Ising model on the NbO net, with J₁, J₃, J₄ and J₄′

The infinite NbO net consists of the integer points (x, y, z) with one or two odd coordinates, with metric R² = x² + y² + z². Each site has a spin σ = ±1, and H = Σ J σᵢσⱼ, counting each pair once, with couplings labelled by symmetry class.

class | R² | example | pairs per site
1 | 1 | (1,0,0) to (1,1,0) | 2
3 | 3 | (1,1,0) to (0,0,1) | 4
4 | 4 | (0,1,0) to (2,1,0), a site at its midpoint | 2
4′ | 4 | (−1,0,0) to (1,0,0), no site at its midpoint | 1

Bound the ground-state energy per site, E₀, for (J₁, J₃, J₄, J₄′) = (−5, 1, 1, 2), (3, −1, 1, 2), (3, 1, 2, 2), (12, −2, 1, 1) and (−4, 1, −1, 2).

With spatial averages C = ⟨σᵢσⱼ⟩, the energy per site is E = 2J₁C₁ + 4J₃C₃ + 2J₄C₄ + J₄′C₄′. An inequality that holds in every state of a small cluster can be averaged over all the cluster's symmetry images. That makes it a linear constraint on these moments in any configuration, periodic or not. Below, a, b, c, … are the values on a cluster's sites, in order, and brackets give the classes of their pairs. Each step adds a constraint that the last optimum violates, and minimizes E again. The steps were picked from a wider search, with the final certificate known.

For (−5, 1, 1, 2), E = −10C₁ + 4C₃ + 2C₄ + 2C₄′. Term by term, E ≥ −18 at the moments (C₁, C₃, C₄, C₄′) = (1, −1, −1, −1).
On the straight row a (0,1,0), b (1,1,0), c (2,1,0) [ab, bc in class 1; ac in 4], ⟨(a−b+c)²⟩ = 3 − 4C₁ + 2C₄ ≥ 1, as the sum is odd, so L₁ = 1 − 2C₁ + C₄ ≥ 0. It was −2 at the last optimum; now linear programming gives E ≥ −14 at (1, −1, 1, −1).
On the triangle a (−1,0,0), b (1,0,0), c (0,1,1) [ac, bc in 3; ab in 4′], (a+b+c)² ≥ 1 gives L₂ = 1 + 2C₃ + C₄′ ≥ 0. It was −2; now E ≥ −10 at (1, −1, 1, 1).
On the tetrahedron a (1,0,1), b (0,1,0), c (1,1,0), d (1,0,0) [bc, cd, da in 1; ab in 3], one of a ≠ b, b = c, c = d, d = a must fail. Their failure rates obey (1 + C₃)/2 + 3(1 − C₁)/2 ≥ 1, or L₃ = 2 − 3C₁ + C₃ ≥ 0. It was −2; now E ≥ −8 at (2/3, 0, 1/3, −1).
On the rectangle a (1,0,0), b (1,1,0), c (−1,1,0), d (−1,0,0) [ab, cd in 1; bc in 4; da in 4′], one of a = b, b = c, c = d, d ≠ a must fail. Their failure rates obey 2(1 − C₁)/2 + (1 − C₄)/2 + (1 + C₄′)/2 ≥ 1, or L₄ = 2 − 2C₁ − C₄ + C₄′ ≥ 0. It was −2/3; now E ≥ −38/5 at (3/5, −1/5, 1/5, −3/5).
On (1,0,0), (0,1,0), (1,1,0) [ac, bc in 1; ab in a further class 2, with R² = 2], (a+b−c)² ≥ 1 gives 1 − 2C₁ + C₂ ≥ 0. On a (1,0,−1), b (0,−1,0), c (1,0,0), d (0,1,0), e (1,0,1) [ac, ce in 1; bc, cd in 2; ab, ad, be, de in 3; ae in 4; bd in 4′], ⟨(a+b−c+d+e)²⟩ = 5 − 4C₁ + 8C₃ + 2C₄ + 2C₄′ − 4C₂ ≥ 1, so 2 − 2C₁ + 4C₃ + C₄ + C₄′ − 2C₂ ≥ 0. Adding these two with weights 2 and 1 cancels C₂ and leaves L₅ = 4 − 6C₁ + 4C₃ + C₄ + C₄′ ≥ 0. It was −4/5; now E ≥ −7 at (1/2, 0, 0, −1).
The certificate is E + 7 = 2L₁ + (1/2)L₂ + (3/4)L₄ + (3/4)L₅, in which no term is negative. From above, a search of periodic cells suggests σ = −1 only at (1,0,0), (0,1,0), (1,1,0), (1,2,0), (1,3,0), (0,0,1), (1,0,1), (2,0,1), (3,0,1), (0,1,1), (0,1,2), (0,1,3), with periods (2,2,2), (2,−2,2), (−2,2,2) (24-site cell). Per cell 12 of 48, 48 of 96, 24 of 48 and 24 of 24 pairs are antiparallel, which matches the optimum, so E₀ = −7.
Relative to the ordering energy (a uniformly random configuration’s energy minus this one’s), 7, the gap went 157%, 100%, 43%, 14%, 8.6%, 0, and dropping one constraint reopens it to 43% (L₁), 7.1% (L₄) or 8.6% (L₅). Dropping just L₂ costs nothing. For general couplings the multipliers are 2J₄ + J₄′ − 2J₃ on L₁, (J₁ + 2J₄ + 2J₄′)/2 on L₂, (2J₄′ − J₁ − 4J₃ − 2J₄)/4 on L₄ and (4J₃ − J₁ − 2J₄ − 2J₄′)/4 on L₅. Varying J₄′ alone, the proof holds for 3/2 ≤ J₄′ ≤ 7/2.

For (3, −1, 1, 2), E = 6C₁ − 4C₃ + 2C₄ + 2C₄′. With L₁ to L₅, E ≥ −14 at (−1, 1, −1, −1).
On the sites of L₂, (a+b−c)² ≥ 1 gives L₆ = 1 − 2C₃ + C₄′ ≥ 0. It was −2; now E ≥ −10 at (−1, 1, −1, 1).
On the sites of L₁, (a+b+c)² ≥ 1 gives L₇ = 1 + 2C₁ + C₄ ≥ 0. It was −2; now E ≥ −6 at (−1, 1, 1, 1).
On the sites of L₃, one of a = b, b ≠ c, c ≠ d, d ≠ a must fail. Their failure rates obey (1 − C₃)/2 + 3(1 + C₁)/2 ≥ 1, or L₈ = 2 + 3C₁ − C₃ ≥ 0. It was −2; now E ≥ −16/3 at (−2/3, 0, 1/3, −1).
On the rectangle a (1,1,0), b (−1,1,0), c (−1,0,0), d (1,0,0) [bc, da in 1; ab in 4; cd in 4′], one of a = b, b ≠ c, c ≠ d, d ≠ a must fail. Their failure rates obey (1 − C₄)/2 + 2(1 + C₁)/2 + (1 + C₄′)/2 ≥ 1, or L₉ = 2 + 2C₁ − C₄ + C₄′ ≥ 0. It was −2/3; now E ≥ −26/5 at (−3/5, 1/5, 1/5, −3/5).
On a (−1,0,0), b (1,0,0), c (−1,1,0), d (0,1,0), e (1,1,0), f (0,0,1), g (0,1,1), add these lines, whose means follow the arrows:
  3(ac + be + cd + de) + 2(dg + fg) → 16C₁
  −2(ag + bg) → −4C₃
  2ab → 2C₄′
  2df + ad + bd − 2(af + bf) → 0, in class 2
Over 2⁷ states the least sum is −10, so L₁₀ = 5 + 8C₁ − 2C₃ + C₄′ ≥ 0. It was −4/5; now E ≥ −5 at (−1/2, 1/2, 0, 0).
The certificate is E + 5 = (7/4)L₆ + 2L₇ + (1/4)L₁₀. Take σ = −1 only at (1,0,0), (0,1,0), (3,1,0), (1,2,0), (0,0,1), (2,0,1), (2,1,1), (1,2,1), (0,3,1), (0,1,2), (1,1,2), (1,0,3), with periods (2,2,2), (2,−2,2), (−2,2,2) (24-site cell). Per cell 36 of 48, 48 of 96, 24 of 48 and 24 of 24 pairs are antiparallel, and the moments are (−1/2, 0, 0, −1), so E₀ = −5.
Relative to the ordering energy, 5, the gap went 180%, 100%, 20%, 6.7%, 4.0%, 0, and dropping one constraint reopens it to 70% (L₆), 40% (L₇) or 4.0% (L₁₀). The simpler choice of σ = −1 only at (0,1,0), (1,1,0), (0,0,1), (1,0,2), (1,0,3), (0,1,3), with periods (2,2,0), (2,0,2), (0,2,2) (12-site cell) has moments (0, 0, −1, −1), so the certificate's nonzero term is L₁₀ = 4, and it lies (1/4)·4 = 1 above the lower bound.

For (3, 1, 2, 2), E = 6C₁ + 4C₃ + 4C₄ + 2C₄′. With L₁ to L₁₀, E ≥ −6 at (0, −1, −1, 1).
The certificate is E + 6 = 2L₂ + 3L₇ + (1 + C₄). Take σ = −1 only at (0,1,0), (1,1,0), (0,0,1), (1,0,2), (1,0,3), (0,1,3), with periods (2,2,0), (2,0,2), (0,2,2) (12-site cell). Per cell 12 of 24, 24 of 48, 24 of 24 and 12 of 12 pairs are antiparallel, and the moments are (0, 0, −1, −1), so E₀ = −6.
Relative to the ordering energy, 6, dropping one constraint reopens the gap to 58% (L₂) or 100% (L₇). The simpler choice of σ = −1 only where x + y + z ≡ 0 mod 2 (6-site cell) has moments (−1, −1, 1, 1), so the certificate's nonzero term is 1 + C₄ = 2, and it lies 2 above the lower bound.

For (12, −2, 1, 1), E = 24C₁ − 8C₃ + 2C₄ + C₄′. With L₁ to L₁₀, E ≥ −16 at (−1/2, 1/2, 0, 0).
On a (0,0,−1), b (−1,−1,0), c (0,−1,0), d (1,−1,0), e (−1,0,0), f (1,0,0), g (−1,1,0), k (0,1,0), l (1,1,0), m (0,0,1), add:
  5(bc + be + cd + df + eg + fl + gk + kl) → 40C₁
  −2(ab + ad + ag + al + bm + dm + gm + lm) → −16C₃
  bd + bg + dl + gl → 4C₄
  4am → 4C₄′
  4(ce + cf + ek + fk) − 2(ac + ae + af + ak + cm + em + fm + km) → 0, in class 2
Over 2¹⁰ states the least sum is −24, so L₁₁ = 6 + 10C₁ − 4C₃ + C₄ + C₄′ ≥ 0. It was −1; now E ≥ −15 at (−2/3, 0, 1/3, 1/3).
The certificate is E + 15 = L₇ + 4L₈ + L₁₁. Take σ = −1 only where 2x + 2y + z ≡ 0, 1 mod 4 (12-site cell). Per cell 20 of 24, 24 of 48, 8 of 24 and 4 of 12 pairs are antiparallel, which matches the optimum, so E₀ = −15.
Relative to the ordering energy, 15, the gap went 6.7%, 0, and dropping one constraint reopens it to 13% (L₇), 6.7% (L₈) or 6.7% (L₁₁). For general couplings the multipliers are (J₁ + 6J₃ + 4J₄ − J₄′)/3 on L₇, (2J₁ − 4J₄ − 8J₄′)/3 on L₈, (J₁ + 6J₃ − 2J₄ + 2J₄′)/3 on L₁₀ and (2J₄ + J₄′ − J₁ − 6J₃)/3 on L₁₁. Varying J₄ alone, the proof holds for 1/4 ≤ J₄ ≤ 1.

For (−4, 1, −1, 2), E = −8C₁ + 4C₃ − 2C₄ + 2C₄′. With L₁ to L₁₁, E ≥ −8 at (1/2, −1/2, 1, 0).
On (1,0,0), (0,1,0), (1,1,0) [ac, bc in 1; ab in 2], (a+b−c)² ≥ 1 gives 1 − 2C₁ + C₂ ≥ 0. On (1,0,0), (1,2,0), (1,0,1) [ac in 1; ab in 4; bc in a further class 5, with R² = 5], (b+c−a)² ≥ 1 gives 1 − C₁ − C₄ + C₅ ≥ 0. On a (1,0,0), b (0,1,0), c (0,0,1), d (0,1,1), e (2,1,1) [bd, cd in 1; ab, ac, bc in 2; ad, ae in 3; de in 4′; be, ce in 5], ⟨(a−b−c+d+e)²⟩ = 5 − 4C₁ + 4C₃ + 2C₄′ − 2C₂ − 4C₅ ≥ 1, so 2 − 2C₁ + 2C₃ + C₄′ − C₂ − 2C₅ ≥ 0. Adding these three with weights 1, 2 and 1 cancels C₂ and C₅ and leaves L₁₂ = 5 − 6C₁ + 2C₃ − 2C₄ + C₄′ ≥ 0. It was −1; now E ≥ −7 at (1/2, −1/4, 1/2, −1/2).
On a (1,0,0), b (0,1,0), c (1,1,0), d (2,1,0), e (1,2,0), f (0,0,1), g (1,0,1), k (2,0,1), l (0,1,1), m (2,1,1), o (0,2,1), p (1,2,1), r (1,0,2), s (0,1,2), t (1,1,2), add:
  −(cd + ce + gk + gr + lo + ls) − 2(dm + ep + km + op + rt + st) − 3(ac + ag + bc + bl + fg + fl) → −36C₁
  2(al + am + bg + bp + cf + ft) + ck + co + dg + dp + el + em + gs + kt + lr + mr + ot + ps → 24C₃
  −(ae + ar + bd + bs + fk + fo) → −6C₄
  4(ct + gp + lm) → 12C₄′
Over 2¹⁵ states the least sum is −30, so L₁₃ = 5 − 6C₁ + 4C₃ − C₄ + 2C₄′ ≥ 0. It was −1/2; now E ≥ −20/3 at (2/3, 0, 1/3, −1/3).
The certificate is E + 20/3 = (2/3)L₁₂ + (2/3)L₁₃. Take σ = −1 only where y ≡ 0 mod 2 (6-site cell). Per cell 4 of 12, 24 of 24, 0 of 12 and 0 of 6 pairs are antiparallel, and the moments are (1/3, −1, 1, 1), so E₀ = −20/3.
Relative to the ordering energy, 20/3, the gap went 20%, 5.0%, 0, and dropping one constraint reopens it to 8.0% (L₁₂) or 5.0% (L₁₃). The simpler choice of σ = +1 everywhere has moments (1, 1, 1, 1), so the certificate's nonzero term is L₁₃ = 4, and it lies (2/3)·4 = 8/3 above the lower bound.

The searches whose results were kept took 0.7 s.